Is there a gap in a qutrit chain with the moves 01 ↔ 20 and 02 ↔ 10?

Each site of an infinite chain has the states |0⟩, |1⟩, |2⟩, and H = Σhᵢ, where hᵢ acts on 2 consecutive sites as 2P₁ + P₂, with orthogonal projectors on
P₁: |01⟩ − 3|20⟩
P₂: |02⟩ + 2|10⟩
Bound Δ, the infimum of the positive spectrum over all finite defects and domain walls between zero-energy states.

All bounds are rounded outwards (lower ones down, upper ones up). The percentage after “at least” comes from the printed bounds, and is rounded down.

The moves conserve the count N(1) + N(2). Up to period 3, the repeating patterns on which no term acts are 0, 1, 2, 12, 112 and 122.

Upper bounds. H maps a finite defect in such patterns only to other shapes and positions of it, and any positive level among these is at least Δ (z is the Bloch phase per step, tried at ±1). A search of hundreds of defects for low levels gave these examples:
- …222 0 111… only hops, in steps of 1. On it 5H = 10 − 3z − 3z⁻¹. At z = 1 this is 4/5.
- …000 1 000… and …000 2 000… form a closed class, which travels in steps of 2. On it 5H = [[5,−3+2z⁻¹], [−3+2z,10]]. At z = −1 the lowest level is (3 − √5)/2 ≤ 0.3820.
- …111 0 222… only hops, in steps of 1. On it 5H = 5 + 2z + 2z⁻¹. At z = −1 this is 1/5.

On 3 sites, h₁+h₂ splits the strings on which it acts into connected classes:
001 020 100 (and 1 more with this spectrum): [[1,−3,0], [−3,10,2], [0,2,4]]/5, characteristic polynomial x(25x² − 75x + 41), eigenvalues 0, (15 − √61)/10, (15 + √61)/10
002 010 200 (and 1 more with this spectrum): [[1,2,0], [2,5,−3], [0,−3,9]]/5, characteristic polynomial x(25x² − 75x + 46), eigenvalues 0, (15 − √41)/10, (15 + √41)/10
011 201 220: [[1,−3,0], [−3,10,−3], [0,−3,9]]/5, eigenvalues 0, 7/5, 13/5
022 102 110: [[1,2,0], [2,5,2], [0,2,4]]/5, eigenvalues 0, 3/5, 7/5

On 4 sites, h₁+h₂+h₃ has these lowest classes:
0122 2022 2102 2110: [[1,−3,0,0], [−3,10,2,0], [0,2,5,2], [0,0,2,4]]/5, characteristic polynomial x(25x³ − 100x² + 112x − 33), eigenvalues 0, 0.466, 1.23, 2.30
0221 1021 1101 1120: [[1,2,0,0], [2,5,2,0], [0,2,5,−3], [0,0,−3,9]]/5, characteristic polynomial x(25x³ − 100x² + 117x − 38), eigenvalues 0, 0.541, 1.30, 2.16
0222 1022 1102 1110: [[1,2,0,0], [2,5,2,0], [0,2,5,2], [0,0,2,4]]/5, characteristic polynomial x(x − 1)(25x² − 50x + 17), eigenvalues 0, (5 − 2√2)/5, 1, (5 + 2√2)/5

Lower bounds. Let εₘ be the least nonzero level of m consecutive terms with open ends. Terms more than 1 apart commute, so their products are ≥ 0, and ‖h‖ ≤ 2. Squaring the block and adding its translates, as Knabe did, then gives Δ ≥ (mεₘ − 2)/(m − 1), which no length below makes positive. Gosset and Mozgunov's weights j(m + 1 − j) on the terms give (ε₇ − 1/6) at m = 7. A semidefinite program also finds a γ for which H² − γH splits into positive m-term pieces and positive distant products, so Δ ≥ γ.
m | largest matrix | εₘ ≥ | in the class of | Gosset–Mozgunov | unknowns in the program | γ | seconds
2 | 3 | 3/5 | 022 | none | 2 | 0.199999 | 0.02
3 | 6 | 0.4343 | 0222 | none | – | not run | <0.01
4 | 10 | 0.3527 | 02222 | none | – | not run | 0.02
5 | 20 | 0.3071 | 022222 | 0.0233 | – | not run | 0.06
6 | 35 | 0.2792 | 0222222 | 0.0673 | – | not run | 0.2
7 | 70 | 0.2608 | 02222222 | 0.0941 | – | not run | 0.3

A short certificate, checked exactly, is M = {h₁,h₂} + ΣᵢΣ_P aᵢ(P) g(P) Pᵢ ≥ 0, where h = Σg(P) P:
projector | g | a₁, a₂ | g − Σa
P₁ | 2 | 9/10, 9/10 | 1/5
P₂ | 1 | 2/5, 2/5 | 1/5
The anticommutators have total weight 1 at distance 1, as in H², and farther terms commute and have products ≥ 0. So the translates of M add up to at most H² − (1/5)H, and Δ ≥ 1/5. On each class of connected states on which a term acts, M is
001 020 100 (and 1 more with this spectrum): [[9,−33,−12], [−33,121,44], [−12,44,16]]/50, eigenvalues 0 (×2), 73/25
002 010 200 (and 1 more with this spectrum): [[4,12,−12], [12,41,−51], [−12,−51,81]]/50, characteristic polynomial x(125x² − 315x + 46), eigenvalues 0, (63 − √3049)/50, (63 + √3049)/50
011 201 220: [[9,−33,18], [−33,126,−81], [18,−81,81]]/50, eigenvalues 0, 21/50, 39/10
022 102 110: [[2,6,4], [6,18,12], [4,12,8]]/25, eigenvalues 0 (×2), 28/25

The certificate meets the last defect's level, so Δ = 1/5 exactly. The level ε₇ exceeds Δ by at least 30%.